Forces and potentials from energy bounds for ¹A₁, ³A₁ and ³B₂ in HeH₃³⁺ (triangle with a tail, R = 1.5 bohr)

Two electrons move in the continuum around fixed nuclei: H(1), H(2) and H(3) form an equilateral triangle of side R, and He is a distance R beyond H(3), on the line from the triangle's centre, where R = 1.5. In atomic units Ĥ = h₁ + h₂ + 1/r₁₂, with h = −∇²/2 − 1/r_H(1) − 1/r_H(2) − 1/r_H(3) − 2/r_He. Energies omit the nuclear repulsion, 3·1/1.5 + 2/1.5 + 2·2/2.898 ≈ 4.714. The point group is C2v, with H(1) at (0, 0.75, −1.38), H(2) at (0, −0.75, −1.38), H(3) at (0, 0, −0.08) and He at (0, 0, 1.42). In each of the sectors ¹A₁ (totally symmetric), ³A₁ and ³B₂ (transforming like y), the levels are E₀ ≤ E₁ ≤ …, with each multiplet counted once. What does an enclosure of E₀ prove about the exact state?

Bounds are rounded outwards (lower ones and ρ down, upper ones up), and the factor 2λ + 2c − s is rounded up. Relative widths come from the printed numbers.

Certified lower bounds on the levels of h include −3.464 (1a₁), −2.811 (2a₁), −1.921 (1b₂), −1.907 (3a₁), −1.460 (2b₂) and −1.406 (4a₁). Their sums bound the levels of Ĥ, as the repulsion is positive. Bazley's projection, 1/r₁₂ ≥ (Q r₁₂ Q)⁻¹ with Q spanned by the pairs of 34 orbitals, restores part of it:

sector | some low configurations without repulsion | Bazley's E₀ ≥ | Bazley's E₁ ≥
¹A₁ | (1a₁)² −6.928, 1a₁ 2a₁ −6.275, (2a₁)² −5.622 | −6.087 | −5.562
³A₁ | 1a₁ 2a₁ −6.275, 1a₁ 3a₁ −5.371, 1a₁ 4a₁ −4.870 | −5.817 | −4.894
³B₂ | 1a₁ 1b₂ −5.385, 1a₁ 2b₂ −4.924, 2a₁ 1b₂ −4.732 | −4.963 | −4.471

A normalized ψ of K correlated Gaussians has λ = ⟨Ĥ⟩ and r = (Ĥ − λ)ψ. Even with half its kinetic energy, h is certified to stay above −6.1. So with T the electrons' kinetic energy and any s > 0, Ĥ + c ≥ (T + s)/2 for c = 12.2 + s/2. Given ρ ≤ E₁ and μ ≥ ⟨r|(Ĥ + c)⁻¹|r⟩, the weighted Temple inequality bounds λ − E₀ by ε = μ(ρ + c)/(ρ − λ). Where Bazley's bound on E₀ is closer, ε is the distance to that. The part χ of ψ orthogonal to the exact state lies above ρ and has ⟨χ|Ĥ − E₀|χ⟩ ≤ ε, so ‖χ‖² ≤ b = ε/(ρ − λ) and ⟨χ|T|χ⟩ ≤ τ = 2ε + (2λ + 2c − s)b. By hydrogen's inequality ⟨χ|1/r|χ⟩ ≤ ‖χ‖‖∇χ‖, its 1/r₁₂ is at most √(bτ), and its Σ1/r over both electrons twice that. For an operator A ≥ 0, √⟨A⟩ obeys the triangle inequality, so the exact mean lies between the two values (√⟨ψ|A|ψ⟩ ± √⟨χ|A|χ⟩)², once the larger is divided by 1 − b. Each step is rounded outwards, with μ covering the rounding of λ, and each ± has one more unit in its last digit for the rounding of the root before it.

¹A₁ has ρ = −5.562, s = 2 and c = 13.2. Some smaller bases give:

K | λ | μ | ε | b | τ | √(T in ψ) ± √τ | exact T
32 | −6.0517 | 0.00437 | 0.0353 | 0.0721 | 0.958 | 1.633 ± 0.980 | [0.4, 7.4]
64 | −6.05332 | 0.000513 | 0.00798 | 0.0163 | 0.217 | 1.634 ± 0.467 | [1.3, 4.5]
128 | −6.053496 | 5.13×10⁻⁵ | 0.000798 | 0.00163 | 0.0217 | 1.634 ± 0.149 | [2.20, 3.19]

At K = 256 (57 s), λ = −6.0535127 and μ = 5.74×10⁻⁶. Rounding up, ε = 0.0000892, b = 0.0000892/0.4915127 = 0.000182, τ = 2·0.0000892 + 12.30·0.000182 = 0.00242 and √(bτ) = 0.000664.

A | mean in ψ | its root ± √(bound in χ) | exact mean | relative width
T | 2.66854 | 1.6336 ± 0.0493 | [2.51, 2.84] | 12%
1/r₁₂ | 0.67883 | 0.8239 ± 0.0259 | [0.636, 0.723] | 13%
Σ1/r_H(1) | 1.09196 | 1.0450 ± 0.0366 | [1.01, 1.18] | 16%
Σ1/r_H(3) | 1.90338 | 1.3796 ± 0.0366 | [1.80, 2.01] | 11%
Σ1/r_He | 2.65679 | 1.6300 ± 0.0366 | [2.53, 2.78] | 9.4%

³A₁ has ρ = −4.894, s = 2 and c = 13.2. Some smaller bases give:

K | λ | μ | ε | b | τ | √(T in ψ) ± √τ | exact T
32 | −5.8084 | 0.00233 | 0.0086 | 0.00941 | 0.138 | 1.742 ± 0.373 | [1.8, 4.6]
64 | −5.80930 | 0.000270 | 0.00246 | 0.00269 | 0.0394 | 1.742 ± 0.200 | [2.3, 3.8]
128 | −5.809394 | 3.03×10⁻⁵ | 0.000275 | 0.000301 | 0.00440 | 1.7422 ± 0.0665 | [2.80, 3.28]

At K = 256 (43 s), λ = −5.8094039 and μ = 4.17×10⁻⁶. Rounding up, ε = 0.0000379, b = 0.0000379/0.9154039 = 4.15×10⁻⁵, τ = 2·0.0000379 + 12.79·4.15×10⁻⁵ = 0.000607 and √(bτ) = 0.000159.

A | mean in ψ | its root ± √(bound in χ) | exact mean | relative width
T | 3.03521 | 1.7422 ± 0.0248 | [2.94, 3.13] | 6.3%
1/r₁₂ | 0.44186 | 0.6647 ± 0.0128 | [0.424, 0.460] | 8.1%
Σ1/r_H(1) | 1.32494 | 1.1511 ± 0.0180 | [1.283, 1.367] | 6.3%
Σ1/r_H(3) | 1.73819 | 1.3184 ± 0.0180 | [1.691, 1.787] | 5.5%
Σ1/r_He | 2.44920 | 1.5650 ± 0.0180 | [2.39, 2.51] | 4.9%

³B₂ has ρ = −4.471, s = 2 and c = 13.2. Some smaller bases give:

K | λ | μ | ε | b | τ | √(T in ψ) ± √τ | exact T
32 | −4.9524 | 0.00330 | 0.0106 | 0.0221 | 0.342 | 1.686 ± 0.586 | [1.2, 5.3]
64 | −4.95364 | 0.000452 | 0.00818 | 0.0170 | 0.263 | 1.686 ± 0.514 | [1.3, 5.0]
128 | −4.95380 | 7.16×10⁻⁵ | 0.00130 | 0.00270 | 0.0418 | 1.686 ± 0.206 | [2.1, 3.6]

At K = 256 (50 s), λ = −4.953826 and μ = 1.20×10⁻⁵. Rounding up, ε = 0.000217, b = 0.000217/0.482826 = 0.000450, τ = 2·0.000217 + 14.50·0.000450 = 0.00696 and √(bτ) = 0.00177.

A | mean in ψ | its root ± √(bound in χ) | exact mean | relative width
T | 2.84354 | 1.6863 ± 0.0836 | [2.56, 3.14] | 20%
1/r₁₂ | 0.40316 | 0.6349 ± 0.0422 | [0.35, 0.46] | 27%
Σ1/r_H(1) | 1.18143 | 1.0869 ± 0.0596 | [1.05, 1.32] | 23%
Σ1/r_H(3) | 1.44033 | 1.2001 ± 0.0596 | [1.30, 1.59] | 20%
Σ1/r_He | 2.19867 | 1.4828 ± 0.0596 | [2.02, 2.39] | 17%

The total energy E is E₀ ∈ [λ − ε, λ] plus the centres' own [4.7137, 4.7138]. The virial theorem gives the force on a uniform stretch, −R dE/dR = E + ⟨T⟩:

state | E | E + ⟨T⟩ | dE/dR | the frame tends to
¹A₁ | [−1.3400, −1.3397] | [1.1700, 1.5003] | [−1.01, −0.78] | expand
³A₁ | [−1.0958, −1.0956] | [1.8442, 2.0344] | [−1.36, −1.22] | expand
³B₂ | [−0.2404, −0.2400] | [2.3196, 2.9000] | [−1.94, −1.54] | expand

The exact means are ordered (with chains of overlapping ones in braces) as follows.
T: {¹A₁, ³B₂, ³A₁}, where ¹A₁ lies below ³A₁
1/r₁₂: {³B₂, ³A₁} < ¹A₁
Σ1/r_H(1): {¹A₁, ³B₂, ³A₁}, where ¹A₁ lies below ³A₁
Σ1/r_H(3): ³B₂ < ³A₁ < ¹A₁
Σ1/r_He: {³B₂, ³A₁} < ¹A₁